Exactly solvable pieces for the spin-1/2 Heisenberg model on the Kekulé honeycomb lattice, J = (1, 1/4)

Spins 1/2 sit on the infinite Kekulé honeycomb lattice. Its 2D cell has six sites (A1 to A6), and A6(0,−1) is A6 shifted by (0,−1) cells. Each cell's nine bonds form two symmetry classes:
class 1, J₁ = 1: A1–A2, A1–A4, A2–A3, A3–A6, A4–A5, A5–A6 (making hexagons)
class 2, J₂ = 1/4: A1–A6(0,−1), A2–A5(1,−1), A3–A4(1,0) (making dimers)
H = Σ J Sᵢ·Sⱼ counts each bond once, with ħ = 1. Bound the ground-state energy per site, e.

Decimal bounds are rounded outwards (lower ones down, upper ones up). Gaps and percentages come from the printed numbers.

Let cₖ be the mean of ⟨S·S⟩ over class k. The classes have 1 and 1/2 bonds per site, so e = c₁ + (1/8)c₂. An operator inequality on a small piece, averaged over its symmetry copies, constrains c₁ and c₂ in any state. Minimizing e under such constraints gives a lower bound. A piece's sites are numbered as listed, and a sum of spins shares its letter with its quantum number.

Single bonds allow −3/4 ≤ c₁, c₂ ≤ 1/4, so e ≥ −27/32, with the optimum c = (−3/4, −3/4).

Stars.
(a) On the two-arm star {A1, A2, A4}, K = S₂+S₃ and T = S₁+K give S₁·K = (1/2)T(T+1) − (1/2)K(K+1) − 3/8, with minimum −1 at (K, T) = (1, 1/2) (next 0 at (0, 1/2), then 1/2 at (1, 3/2)). Its two bonds of class 1 give 2c₁ ≥ −1, which the last optimum's −3/2 violates.
(b) On the three-arm star {A1, A2, A4, A6(0,−1)}, K = S₂+S₃+S₄ and T = S₁+K give S₁·K = (1/2)T(T+1) − (1/2)K(K+1) − 3/8, with minimum −5/4 at (K, T) = (3/2, 1) (next −3/4 at (1/2, 0), then 1/4 at (1/2, 1)). Its bonds 1–2, 1–3 (class 1) and 1–4 (class 2) give 2c₁ + c₂ ≥ −5/4, which the last optimum's −9/4 violates.
By (a) and (b), e = (3/8)(2c₁) + (1/8)(2c₁ + c₂) ≥ −3/8 − 5/32 = −17/32, now at c = (−1/2, −1/4).

Trial states give upper bounds.
Put A2, A4 and A6 down and A1, A3 and A5 up in every cell. Then 6 of 6 and 3 of 3 bonds are antiparallel, so c = (−1/4, −1/4) and e ≤ −9/32 = −0.28125.
On each antiparallel bond of class 1, with i up and j down, now apply exp(−2iθ SˣᵢSʸⱼ), and write s = sin θ, u = cos θ. These gates commute, and a partner of spin S shortens a site's mean spin by u^(2S). Summing 2S over a site's partners gives m = 2. With g = uᵐ⁻¹, a gated bond's ⟨S·S⟩ is multiplied by gᵢgⱼ + s(gᵢ + gⱼ), and any other's by u^(2S) for each partner that its ends don't share:
  c₁ = −(1/4)u² − (1/2)su
  c₂ = −(1/4)u⁴
At s = 0.49, c ≈ (−0.4035, −0.1444) and e ≤ −0.4215.
Or isolate the bonds {A1, A2}, {A3, A6} and {A4, A5}, repeated in every cell. Rotation-averaged ground states make all other bonds vanish. So e ≤ (−3 × 3/4)/6 = −3/8 = −0.375.

Each row keeps the pieces above it, except in the last column. Gaps run from the exact fractions above to the −0.4215 of the gated state, relative to its magnitude.
pieces added | inequalities kept for these pieces (the strongest for each left side) | e ≥ | gap | e ≥ from these and single bonds
single bonds | 4 | −0.8438 | 100% | −0.8438
stars | 3 | −0.5313 | 26% | −0.5313
Of the inequalities kept in all rows together, one isn't printed above, as no bound in the table needs it.

So −0.5313 ≤ e ≤ −0.4215. The gated state leaves slack 0.1930 in (a) and 0.2986 in (b). Multiplied by 3/8 and 1/8, that is 66% and 34% of the gap of 0.1098. With e ≤ −0.4215, the inequalities above force −0.500 ≤ c₁ ≤ −0.353; c₂ ≥ −0.543. Separable pairs have c₁ ≥ −1/4, so there are entangled bonds in class 1.

Varying J₂ alone needs no new inequality. The bound is then a broken line:
J₂ | optimal c | e ≥
0 to 1 | (−1/2, −1/4) | −1/2 − (1/8)J₂
1 to 2 | (−1/4, −3/4) | −1/4 − (3/8)J₂